Order of two Bloch levels at Γ in a square lattice with plane group p4gm

A particle in the infinite continuum has H = −∇² + V, with

V = −0.4 C₁ + 0.1 C₂ + 0.1 C₃
C₁ = cos x cos y
C₂ = cos 2x + cos 2y
C₃ = sin 3x sin 2y − sin 2x sin 3y

Lengths are in units of a/2π and energies of (2πħ/a)²/2m, for a square of side a. Reciprocal vectors G = (h, j) have integer entries, and |G|² = h² + j².

At Bloch vector k = (0, 0), sector A is odd under (x, y) → (−x + π, y + π) and (y + π, x + π). Sector B is even under (x + π, −y + π), and odd under (−x + π, y + π). Bound their lowest levels, E_A and E_B, and Δ = E_B − E_A.

Bounds are rounded outwards (lower ones down, upper ones up). Percentages, and bounds on Δ for this V, come from the printed numbers.

Term by term V ≥ −(0.4×1 + 0.1×2 + 0.1×2) = −0.8, and subdividing the cell proves V ≥ v = −0.27.

Sector A has symmetrized waves of kinetic energy 1, 5, 9, …, of which nine are needed.

function | kinetic energy t | mean square
f₁ = cos x + cos y | 1 | 1
f₂ = cos 2x cos y + cos x cos 2y | 5 | 1/2
f₃ = cos 3x + cos 3y | 9 | 1
f₄ = sin 3x sin y − sin x sin 3y | 10 | 1/2
f₅ = cos 3x cos 2y + cos 2x cos 3y | 13 | 1/2
f₆ = cos 4x cos y + cos x cos 4y | 17 | 1/2
f₇ = sin 4x sin 2y − sin 2x sin 4y | 20 | 1/2
f₈ = sin 5x sin y − sin x sin 5y | 26 | 1/2
f₉ = sin 5x sin 3y − sin 3x sin 5y | 34 | 1/2

C₁f₁ = (1/2) f₁ + (1/2) f₂
C₂f₁ = (1/2) f₁ + f₂ + (1/2) f₃
C₃f₁ = (1/2) f₄ + (1/2) f₇
Vf₁ = −0.15 f₁ − 0.1 f₂ + 0.05 f₃ + 0.05 f₄ + 0.05 f₇
C₁f₂ = (1/4) f₁ + (1/4) f₂ + (1/4) f₃ + (1/4) f₅
C₂f₂ = (1/2) f₁ + (1/2) f₂ + (1/2) f₅ + (1/2) f₆
C₃f₂ = −(1/4) f₄ − (1/4) f₇ + (1/4) f₈ + (1/4) f₉
Vf₂ = −0.05 f₁ − 0.05 f₂ − 0.1 f₃ − 0.025 f₄ − 0.05 f₅ + 0.05 f₆ − 0.025 f₇ + 0.025 f₈ + 0.025 f₉

So f₁ has energy θ = 1 − 0.15 = 0.85, and squared couplings (after normalization) w₂ = 0.1²/2 = 0.005, w₃ = 0.05² = 0.0025, w₄ = 0.05²/2 = 0.00125 and w₇ = 0.05²/2 = 0.00125. Orthogonal to f₁ and f₂, H ≥ t + v ≥ 9 − 0.27 = 8.73. So E = 0.8482 is a lower bound if the Schur complement of H − E on f₁ and f₂ is nonnegative. Each other function lowers that by at most the product of its couplings over t + v − E, which leaves [[a, b], [b, c]], with
a = 0.0018 − 0.0025/7.8818 − 0.00125/8.8818 − 0.00125/18.8818 ≥ 0.00127
c = 2.0509 − 0.01/7.8818 − 0.0003125/8.8818 − 0.00125/11.8818 − 0.00125/15.8818 − 0.0003125/18.8818 − 0.0003125/24.8818 − 0.0003125/32.8818 ≥ 2.04937
|b| = |−0.05 + 0.005/7.8818 + 0.000625/8.8818 + 0.000625/18.8818| ≤ 0.04927
As a > 0 and ac ≥ b², E_A ≥ 0.8482. From above, f₁ + u f₂ has energy (0.85 − 0.1 u + 2.475 u²)/(1 + 0.5 u²), and u = 0.024 gives E_A ≤ 0.8488.

Sector B starts at t = 1, 2, 4, …, of which 17 are needed.

function | t | mean square
g₁ = sin y | 1 | 1/2
g₂ = sin x cos y | 2 | 1/4
g₃ = sin 2x | 4 | 1/2
g₄ = cos 2x sin y | 5 | 1/4
g₅ = cos x sin 2y | 5 | 1/4
g₆ = sin 2x cos 2y | 8 | 1/4
g₇ = sin 3y | 9 | 1/2
g₈ = sin 3x cos y | 10 | 1/4
g₉ = cos 3x sin 2y | 13 | 1/4
g₁₀ = cos 2x sin 3y | 13 | 1/4
g₁₁ = sin 4x | 16 | 1/2
g₁₂ = cos x sin 4y | 17 | 1/4
g₁₃ = sin 3x cos 3y | 18 | 1/4
g₁₄ = sin 2x cos 4y | 20 | 1/4
g₁₅ = sin x cos 5y | 26 | 1/4
g₁₆ = sin 4x cos 4y | 32 | 1/4
g₁₇ = sin 3x cos 5y | 34 | 1/4

C₁g₁ = (1/2) g₅
C₂g₁ = −(1/2) g₁ + g₄ + (1/2) g₇
C₃g₁ = −(1/2) g₆ + (1/2) g₈ − (1/2) g₁₃ + (1/2) g₁₄
Vg₁ = −0.05 g₁ + 0.1 g₄ − 0.2 g₅ − 0.05 g₆ + 0.05 g₇ + 0.05 g₈ − 0.05 g₁₃ + 0.05 g₁₄
C₁g₅ = (1/4) g₁ + (1/4) g₄ + (1/4) g₇ + (1/4) g₁₀
C₂g₅ = (1/2) g₅ + (1/2) g₉ + (1/2) g₁₂
C₃g₅ = −(1/4) g₂ + (1/4) g₃ − (1/4) g₈ + (1/4) g₁₁ − (1/4) g₁₄ + (1/4) g₁₅ − (1/4) g₁₆ + (1/4) g₁₇
Vg₅ = −0.1 g₁ − 0.025 g₂ + 0.025 g₃ − 0.1 g₄ + 0.05 g₅ − 0.1 g₇ − 0.025 g₈ + 0.05 g₉ − 0.1 g₁₀ + 0.025 g₁₁ + 0.05 g₁₂ − 0.025 g₁₄ + 0.025 g₁₅ − 0.025 g₁₆ + 0.025 g₁₇

Here θ = 1 − 0.05 = 0.95, and w₄ = 0.1²/2 = 0.005, w₅ = 0.2²/2 = 0.02, w₆ = 0.05²/2 = 0.00125, w₇ = 0.05² = 0.0025, w₈ = 0.05²/2 = 0.00125, w₁₃ = 0.05²/2 = 0.00125 and w₁₄ = 0.05²/2 = 0.00125. Keeping g₁ and g₅, with E = 0.9432 below 2 − 0.27:
a = 0.0068 − 0.005/3.7868 − 0.00125/6.7868 − 0.0025/7.7868 − 0.00125/8.7868 − 0.00125/16.7868 − 0.00125/18.7868 ≥ 0.00469
c = 2.0534 − 0.0003125/0.7868 − 0.000625/2.7868 − 0.005/3.7868 − 0.01/7.7868 − 0.0003125/8.7868 − 0.00625/11.7868 − 0.000625/14.7868 − 0.00125/15.7868 − 0.0003125/18.7868 − 0.0003125/24.7868 − 0.0003125/30.7868 − 0.0003125/32.7868 ≥ 2.04943
|b| = |−0.1 + 0.005/3.7868 + 0.005/7.7868 + 0.000625/8.7868 + 0.000625/18.7868| ≤ 0.09794
As a > 0 and ac ≥ b², E_B ≥ 0.9432. From above, g₁ + u g₅ has energy (0.95 − 0.2 u + 2.525 u²)/(1 + 0.5 u²), and u = 0.049 gives E_B ≤ 0.9452.

So far 0.0944 ≤ Δ ≤ 0.097, which already puts A lower. Now let P project on a sector's n functions of least kinetic energy, listed above or not. Ritz's upper bound ignores the rest. Schur's lower bound keeps the couplings to them, but lowers V to −0.27 among them. Aronszajn's lowers W = V + 0.27 ≥ 0 to WP(PWP)⁻¹PW, and also bounds the second level, which Temple's inequality needs.

sector | n | Ritz (upper) | Schur | Aronszajn | Temple | (upper − best lower)/splitting | time
A | 1 | 0.8500 | 0.8481 | 0.8482 | 0.8474 | 1.9% | 4 ms
A | 3 | 0.84851 | 0.84829 | 0.84830 | 0.84790 | 0.22% | 4 ms
A | 7 | 0.84830226 | 0.84830222 | 0.84830222 | 0.84830200 | 4.2×10⁻⁵% | 4 ms
B | 1 | 0.9500 | 0.9426 | 0.9428 | 0.9083 | 7.6% | 4 ms
B | 3 | 0.9500 | 0.9426 | 0.9428 | 0.9186 | 7.6% | 4 ms
B | 7 | 0.94357 | 0.94328 | 0.94329 | 0.94003 | 0.29% | 4 ms
B | 17 | 0.94329642 | 0.94329620 | 0.94329620 | 0.94329044 | 0.00023% | 5 ms

Hence 0.09499394 ≤ Δ ≤ 0.09499420, and A is lower. Among all the levels at this k (uncertified), E_A is band 2 and E_B is shared by bands 3 and 4.

First-order perturbation theory gives Δ = 0.1. Second order gives 0.85 − 0.005/4 − 0.0025/8 − 0.00125/9 − 0.00125/19 ≈ 0.848233 for A, which is provably too low, by about 0.073% of |Δ|. For B it gives 0.95 − 0.025/4 − 0.00125/7 − 0.0025/8 − 0.00125/9 − 0.00125/17 − 0.00125/19 ≈ 0.942981, which is provably too low, by about 0.33% of |Δ|.

With λV in place of V, the two unrounded second-order sums predict Δ ≈ 0.1 λ − 0.005252 λ².

λ | predicted | certified Δ
−1 | −0.105 | [−0.106, −0.105]
0.25 | 0.0247 | [0.0246, 0.0247]
0.5 | 0.0487 | [0.0487, 0.0488]
1 | 0.0947 | [0.0949, 0.0950]
2 | 0.179 | [0.180, 0.181]
4 | 0.316 | [0.329, 0.330]